Boundary terms in a cluster bound for the extended Hubbard model on the dice lattice at n = 1

Spin-½ electrons move on an infinite two-dimensional lattice with sites A, B and C in each cell. Each cell's bonds, with the far end's cell offset in brackets, are A–B, B–A(1,0), C–A(1,0), B–A(0,1), C–A(0,1), C–A(1,1). Coordination numbers are 6 for A, and 3 for B and C.

  H = Σ_bonds [−t T_ij + V q_i q_j] + Σ_sites (U/2) q_i²,

with T_ij = Σ_σ (c†_iσ c_jσ + h.c.) and q_i = n_i − 1. Here t = 1, V = 0.5 and U = 12. There is n = 1 electron per site, and e is the ground-state energy per site.

Take the cluster A00 B00 C00 A01 A10 A11, with sites numbered 1 to 6 in that order. Sites are named by position, so B10 is site B of cell (1,0). Which equalities between the means of equivalent operators raise its lower bound on e most, once the weights of H's own terms are optimized?

Bounds are rounded outwards (lower ones down, upper ones up). Gaps and percentages come from the printed numbers.

Averaging a ground state over the lattice's symmetries keeps its energy and gives equivalent terms equal means. The equivalent sites are B ~ C. So if a cluster operator h has the same total coefficient, for each type of term, as one cell of H, then 3e = ⟨h⟩, which is at least the lowest level λ of h over all sectors of particle number and Sᶻ. Particle–hole symmetry makes a chemical potential unnecessary. A cluster's means refer to the lowest state of h, or to a mixture if there are several. The cluster has the bonds 12 24 25 34 35 36. Equal weights give
  h = −(T_12 + T_24 + T_25 + T_34 + T_35 + T_36) + 1.5(q_1² + q_4² + q_5² + q_6²) + 6(q_2² + q_3²) + 0.5(q_1 q_2 + q_2 q_4 + q_2 q_5 + q_3 q_4 + q_3 q_5 + q_3 q_6),
and e ≥ −0.7058. The largest sector has 400 states. Some of the means that should agree are (uncertified)
  q_1² 0.071, q_4² 0.095;
  T_12 0.808, T_24 0.581;
  q_1 q_2 −0.051, q_2 q_4 −0.033.
The optimized weights round to
  h = −1.32(T_12 + T_36)/2 − 4.68(T_24 + T_25 + T_34 + T_35)/4 − 0.09(q_1² + q_6²)/2 + 6.09(q_4² + q_5²)/2 + 12(q_2² + q_3²)/2 + 0.93(q_1 q_2 + q_3 q_6)/2 + 2.07(q_2 q_4 + q_2 q_5 + q_3 q_4 + q_3 q_5)/4.
With 0, 1, 2, … electrons the lowest levels are about 21.00, 12.27, 4.50, 0.75, −1.920, −1.963, −1.961, −1.963, −1.920, 0.75, 4.50, 12.27, 21.00. The proved minimum gives e ≥ −1.9632/3 = −0.6544. A separate certificate, not shown, has less rounded coefficients, and its own minimum over all particle numbers gives −0.6536.

Upper bounds come from trial states. Uncorrelated sites, filled at random so as to minimize just the on-site terms, have energy 0. A Hartree–Fock state (local spins up to 0.48, a net spin of 0.17 per site) gives e ≤ −0.3338. Separate strips holding 5/6 of the bonds, in matrix-product states of bond dimension 120, give e ≤ −0.3214. A gap is the distance from a lower bound to −0.3338, relative to the energy 0.3338 gained over the uncorrelated sites.

If operators F and G are equivalent in the lattice, a multiple of F − G may be added to h, and the best one forces ⟨F⟩ = ⟨G⟩. Below, operators are averaged over the permutations generated by (4 5) and (1 6)(2 3). We write S_i for the spin at i, P_ij = c†_i↑ c†_i↓ c_j↓ c_j↑ + h.c., X_ij = Σ_σ (c†_iσ c_jσ + h.c.)(n_i,−σ − ½), S_ij = ½ c†_i σ c_j + h.c. (σ being the Pauli matrices) and R_kij = c†_k↑ c†_k↓ (c_i↓ c_j↑ + c_j↓ c_i↑) + h.c. For the five types of operator whose means disagree most, among simple ones on up to three orbitals, imposing just the most violated relation gives
  S_2·S_45 − S_2·S_14, with mean 0.133: e ≥ −0.6322;
  X_45 − X_41, with mean 0.064: e ≥ −0.6214;
  S_1·S_2 − S_2·S_4, with mean 0.058: e ≥ −0.6486;
  S_4·S_15 − S_1·S_45, with mean 0.042: e ≥ −0.6425;
  q_4² T_12 − q_4² T_25, with mean 0.037: e ≥ −0.6346.
Each step below makes such trials and keeps the best, reoptimizing all coefficients. An arrow is a translation, and ~ another symmetry.
step | F | G | their sites | ⟨F⟩, ⟨G⟩ before | both after | lower bound | its rise as a share of the starting gap
1 | X_45 | X_41 | A01 A10 ~ A01 A00 | 0.080, 0.016 | 0.049 | −0.6214 | 10%
2 | X_45 | X_14 | A01 A10 ~ A00 A01 | 0.049, 0.003 | 0.045 | −0.6015 | 6.2%
3 | S_4·S_15 | S_1·S_45 | A01 A00 A10 ~ A00 A01 A10 | 0.013, −0.045 | −0.012 | −0.5883 | 4.1%
4 | S_2·S_45 | S_2·S_14 | B00 A01 A10 ~ B00 A00 A01 | −0.023, −0.074 | −0.055 | −0.5845 | 1.2%
5 | S_4·S_5 | S_1·S_4 | A01 A10 ~ A00 A01 | 0.197, 0.171 | 0.180 | −0.5823 | 0.7%
6 | P_14 | P_45 | A00 A01 ~ A01 A10 | −0.002, −0.008 | −0.007 | −0.5806 | 0.5%
7 | R_145 | R_415 | A00 A01 A10 ~ A01 A00 A10 | 0.006, −0.007 | −0.004 | −0.5781 | 0.8%
8 | q_4² S_1·S_5 | q_1² S_4·S_5 | A01 A00 A10 ~ A00 A01 A10 | 0.014, 0.004 | 0.015 | −0.5763 | 0.6%
9 | S_2·S_4 | S_1·S_2 | B00 A01 ~ A00 B00 | −0.333, −0.359 | −0.336 | −0.5757 | 0.2%

Optimizing the weights of H's terms imposes 3 relations and gives −0.6536. Whole families, with Y_ij = Σ_σ (c†_iσ c_jσ + h.c.)(n_i,−σ − n_j,−σ)², add to that:
family | more relations | lower bound | share of that gap closed
+ X_ij | 2 | −0.6015 | 16%
+ S_k·S_ij | 2 | −0.6274 | 8.2%
+ q_k² T_ij | 2 | −0.6321 | 6.7%
+ Y_ij | 1 | −0.6446 | 2.8%
+ S_i·S_j | 2 | −0.6447 | 2.8%
+ q_k² S_i·S_j | 4 | −0.6475 | 1.9%
+ q_i² q_j² | 2 | −0.6493 | 1.3%
+ R_kij | 2 | −0.6510 | 0.8%
+ q_k T_ij | 2 | −0.6513 | 0.7%
+ the families on up to two orbitals together | 10 | −0.5969 | 18%
+ the families on up to three orbitals together | 22 | −0.5735 | 25%
The first eight families' largest mismatches at the optimized weights are X_45 0.080 against X_41 0.016; S_2·S_45 −0.004 against S_2·S_14 −0.137; q_4² T_12 0.062 against q_4² T_25 0.025; Y_24 0.555 against Y_12 0.526; S_1·S_2 −0.301 against S_2·S_4 −0.359; q_1² S_2·S_4 −0.008 against q_4² S_2·S_5 −0.017; q_1² q_4² 0.012 against q_4² q_5² 0.005; R_415 −0.006 against R_145 −0.012.
The families P_ij and q_i q_j, with three relations in all, gain next to nothing alone and have no row. The last row took 0.8 s from a warm start, and the nine chosen relations reach 97% of its gain over their starting point.

The gap 0.2397 of the best bound splits among the terms of H by the difference of their uncertified means:
term | coefficient per site | mean in the bound | in the best trial state | part of the gap
q_i² on A | 2 | 0.08170 | 0.07937 | −0.0047
q_i² on B and C | 4 | 0.08576 | 0.04054 | −0.1809
T_ij | −2 | 0.52615 | 0.32095 | 0.4104
q_i q_j | 1 | −0.02758 | −0.01288 | 0.0147
These approximate parts add up to 0.2395.

Result: −0.5735 ≤ e ≤ −0.3338, a gap of 72%. The lower bound comes from adding the families on up to three orbitals together, by a separate certificate that is not shown.